Barta's bound for the Heisenberg model on a 14-site fragment of the simple cubic lattice

For 14 spins 1/2, H = Σ Sᵢ·Sⱼ over 23 bonds: 1–2, 1–3, 1–7, 2–4, 2–8, 3–4, 3–9, 4–10, 5–6, 5–7, 5–11, 6–8, 6–12, 7–8, 7–9, 7–13, 8–10, 8–14, 9–10, 11–12, 11–13, 12–14, 13–14. Bound the lowest energy E with total Sᶻ = 0, and the step from E to the lowest energy with Sᶻ = 1.

Bounds are rounded outwards (lower ones down, upper ones up) unless marked “about”. Errors and the step's range come from the printed bounds.

Rotating the sublattice {1,4,5,8,9,12,13} by π about z (Marshall) makes every exchange element −1/2, so E ≥ min Hψ/ψ for any ψ > 0 on the 3432 configurations with 7 spins down. By Lieb–Mattis the ground state has spin (7 − 7)/2 = 0, so E is its energy. If a counts antiparallel bonds, ψ = 1 has Hψ/ψ = 5.75 − a. As a is at most 23 and averages 23×2×7×7/(14×13) = 161/13, −17.25 ≤ E ≤ −6.634.

Take ψ = tᵃ with t = 1.25. Exchanging an antiparallel bond's spins adds −½t^(the change in a) to the diagonal energy. The worst configuration at each a:
a | configurations | down spins of the worst | Hψ/ψ
23 | 2 | {1,4,5,8,9,12,13} | −5.75 − ½(14t⁻⁴ + 8t⁻⁶ + t⁻⁸) ≥ −9.750
19 | 40 | {2,3,5,7,10,12,13} | −3.75 − ½(3 + 8t⁻² + 8t⁻⁴) ≥ −9.449
17 | 108 | {1,4,7,8,9,11,12} | −2.75 − ½(2t² + 4 + 6t⁻² + 5t⁻⁴) ≥ −9.257
15 | 596 | {1,4,5,7,9,12,13} | −1.75 − ½(t⁸ + 4 + 8t⁻² + 2t⁻⁴) ≥ −9.700
13 | 1172 | {2,3,5,6,8,10,11} | −0.75 − ½(3t⁴ + 2t² + 3 + 4t⁻² + t⁻⁴) ≥ −8.960
11 | 1080 | {1,4,5,7,9,11,13} | 0.25 − ½(t⁸ + 3t⁴ + 2 + 4t⁻² + t⁻⁴) ≥ −8.878
9 | 388 | {2,4,5,6,8,10,11} | 1.25 − ½(6t⁴ + 2t² + 1) ≥ −8.137
7 | 42 | {1,3,5,7,9,11,13} | 2.25 − ½(t⁸ + 6t⁴) ≥ −8.055
5 | 4 | {1,2,3,4,7,9,10} | 3.25 − ½(4t² + 1) ≥ −0.375
So E ≥ −9.750. Raising t worsens the row a = 15, and lowering it a = 23. Numerically, those values of a hold 27% and 16% of the true state's weight.

For comparison, H is the sum of the stars of 3 and 5 bonds around {1,4,5,8,9,12,13}, with the minima −(3 + 2)/4 and −(5 + 2)/4, so E ≥ −6×1.25 − 1.75 = −9.25.

The eigenvector certifies −8.63200 ≤ E ≤ −8.63199. Barta's and Rayleigh's bounds, each optimized, with parameters counted after symmetry and errors relative to that upper end:
  tᵃ (1 parameter): −9.724 (13%) and −8.331 (3.5%)
  a factor per bond (5 parameters): −9.196 (6.5%) and −8.408 (2.6%)
  + pairs at distance 2 (10 parameters): −9.073 (5.1%) and −8.531 (1.2%)
  + all pairs (14 parameters): −8.996 (4.2%) and −8.579 (0.61%)
Rayleigh's best t is about 1.366, and at its unrounded value Barta's bound is about −14.3.

With 6 spins down, such functions give [−8.476, −8.008]. So by them alone the singlet–triplet gap lies between −8.476 + 8.579 = 0.103 and −8.008 + 8.996 = 0.988. That sector's eigenvector certifies [−8.04007, −8.04006], and the two eigenvectors narrow the difference to [0.59192, 0.59194].